The one-dimensional soft-Coulomb model of H₄⁺

Three electrons on a continuous line repel by w(r) = 1/√(r² + 1), in atomic units. Fixed nuclei of charges 1, 1, 1 and 1 at x = −3.5, −2, 2 and 3.5 attract each with v(x) = −1/√((x + 3.5)² + 1) − 1/√((x + 2)² + 1) − 1/√((x − 2)² + 1) − 1/√((x − 3.5)² + 1). E is the lowest doublet, and E′ the lowest quartet. Nuclear repulsion is not included.

Bounds, including those on v, orbital energies and Onsager's cost, are rounded outwards (lower ones down, upper ones up). Gaps and the percentage recovered come from the printed numbers.

Cutting the line at ±13 with Neumann conditions can only lower E, and v ≥ −0.323 outside. With one, two or three electrons out there, their repulsion dropped and the rest bounded as below, the energy is at least −3.245 − 0.323 = −3.568, −1.750 − 2 × 0.323 = −2.396 or −3 × 0.323 = −0.969. So a lower bound for |x| < 13 holds on the whole line, up to −3.568.

At the nuclei, v(2) = −1/√31.25 − 1/√17 − 1 − 1/√3.25 = −1.976 and v(3.5) = −1/√50 − 1/√31.25 − 1/√3.25 − 1 = −1.875. Inside the cuts, orbitals 1 to 5 have energies of at least −1.750, −1.703, −1.308, −1.104, −0.820. Dropping w gives E ≥ −2 × 1.750 − 1.703 = −5.203.

Onsager: w is positive definite, so the three electrons with countercharges 0.6, 0.8, 0.8 and 0.6 at −3.5, −2, 2 and 3.5 have energy ≥ 0, self-terms included. In place of their repulsion, v becomes −0.4/√((x + 3.5)² + 1) − 0.2/√((x + 2)² + 1) − 0.2/√((x − 2)² + 1) − 0.4/√((x − 3.5)² + 1), at a cost of ½(3 + 0.6² + 0.8² + 0.8² + 0.6²)w(0) + 0.96w(1.5) + 0.64w(4) + 0.96w(5.5) + 0.36w(7) ≤ 3.411. The new levels inside the cuts give E ≥ −2 × 0.478 − 0.425 − 3.411 = −4.792, recovering 38% of w's effect (about 1.07).

A preliminary trial state gives E ≤ −4.12. Bazley's inequality w ≥ P[P(w + c)⁻¹P]⁻¹P − c holds for any projection P and shift c > 0. If P keeps the orbital products with energy under the cutoff −4.12 + 3c, all others stay at or above −4.12, and a finite matrix gives the bound. Projected singly, the pairs in the orbitals (1,1,2), even or odd under exchange, would trade means for harmonic means:
pair | number | ⟨w⟩ | 1/⟨1/(w + 0.05)⟩ − 0.05
(1,1) even | 1 | 0.466 | 0.332
(1,2) odd | 1.5 | 0.459 − 0.238 ≈ 0.221 | 0.203
(1,2) even | 0.5 | 0.459 + 0.238 ≈ 0.697 | 0.614
First order is about −5.203 + 0.466 + 1.5 × 0.221 + 0.5 × 0.697 ≈ −4.057. The cutoff −3.97 keeps 25 doublets and gives −4.144. The best trial state's main configurations in the first eight orbitals have these uncertified weights.
orbitals | energy | in that matrix's lowest state | in the best trial state
(1,1,2) | −2 × 1.750 − 1.703 = −5.203 | 0.9165 | 0.8973
(1,2,3) | −1.750 − 1.703 − 1.308 = −4.761 | 0.0344 | 0.0334
(1,1,4) | −2 × 1.750 − 1.104 = −4.604 | 0.0224 | 0.0244
(1,2,5) | −1.750 − 1.703 − 0.820 = −4.273 | 0.0121 | 0.0172
(2,3,3) | −1.703 − 2 × 1.308 = −4.319 | 0.0075 | 0.0110
(1,3,4) | −1.750 − 1.308 − 1.104 = −4.162 | 0.0055 | 0.0077
(2,4,4) | −1.703 − 2 × 1.104 = −3.911 | left out | 0.0024
all others | – | 0.0016 | 0.0066

Rayleigh–Ritz with walls at ±13 gives upper bounds, and gaps are relative to w's effect, 1.07.
c | cutoff | Neumann states | lower | upper | gap | time
0.05 | −3.97 | 25 | −4.144 | −4.122 | 2.1% | 30 ms
0.2 | −3.52 | 61 | −4.1367 | −4.1291 | 0.71% | 40 ms
0.5 | −2.62 | 217 | −4.1330 | −4.1309 | 0.20% | 60 ms
1 | −1.12 | 867 | −4.13188 | −4.13137 | 0.048% | 0.38 s
So −4.13188 ≤ E ≤ −4.13137. The trial state has ⟨Σw⟩ ≈ 0.995 and largest natural occupations 1.928, 0.994, 0.057, 0.014, with 0.69, 0.81, 0.81 and 0.69 electrons nearest to x = −3.5, −2, 2 and 3.5.

The same method encloses the other state.
state | bound without w (inside the cuts) | main orbitals and weight | lower | upper | minus E
lowest quartet | −4.761 | (1,2,3), 93% | −3.904052 | −3.904001 | [0.227318, 0.227879]

Moving the four nuclei gives:
spacings | nuclear repulsion | that plus E | E′ − E
0.5, 3, 0.5 | 2w(0.5) + w(3) + 2w(3.5) + w(4) = 2.8971 | [−1.97791, −1.97707] | [0.46241, 0.46420]
1, 3.5, 1 | 2w(1) + w(3.5) + 2w(4.5) + w(5.5) = 2.3017 | [−2.18232, −2.18165] | [0.32631, 0.32763]
1.5, 4, 1.5 | 2w(1.5) + w(4) + 2w(5.5) + w(7) = 1.851128 | [−2.28076, −2.28024] | [0.227318, 0.227879]
2, 4.5, 2 | 2w(2) + w(4.5) + 2w(6.5) + w(8.5) = 1.5323 | [−2.28723, −2.28649] | [0.15270, 0.15372]
3, 5.5, 3 | 2w(3) + w(5.5) + 2w(8.5) + w(11.5) = 1.1317 | [−2.19757, −2.19709] | [0.05813, 0.05890]
So along this path the total has a local minimum between (1.5, 4, 1.5) and (3, 5.5, 3).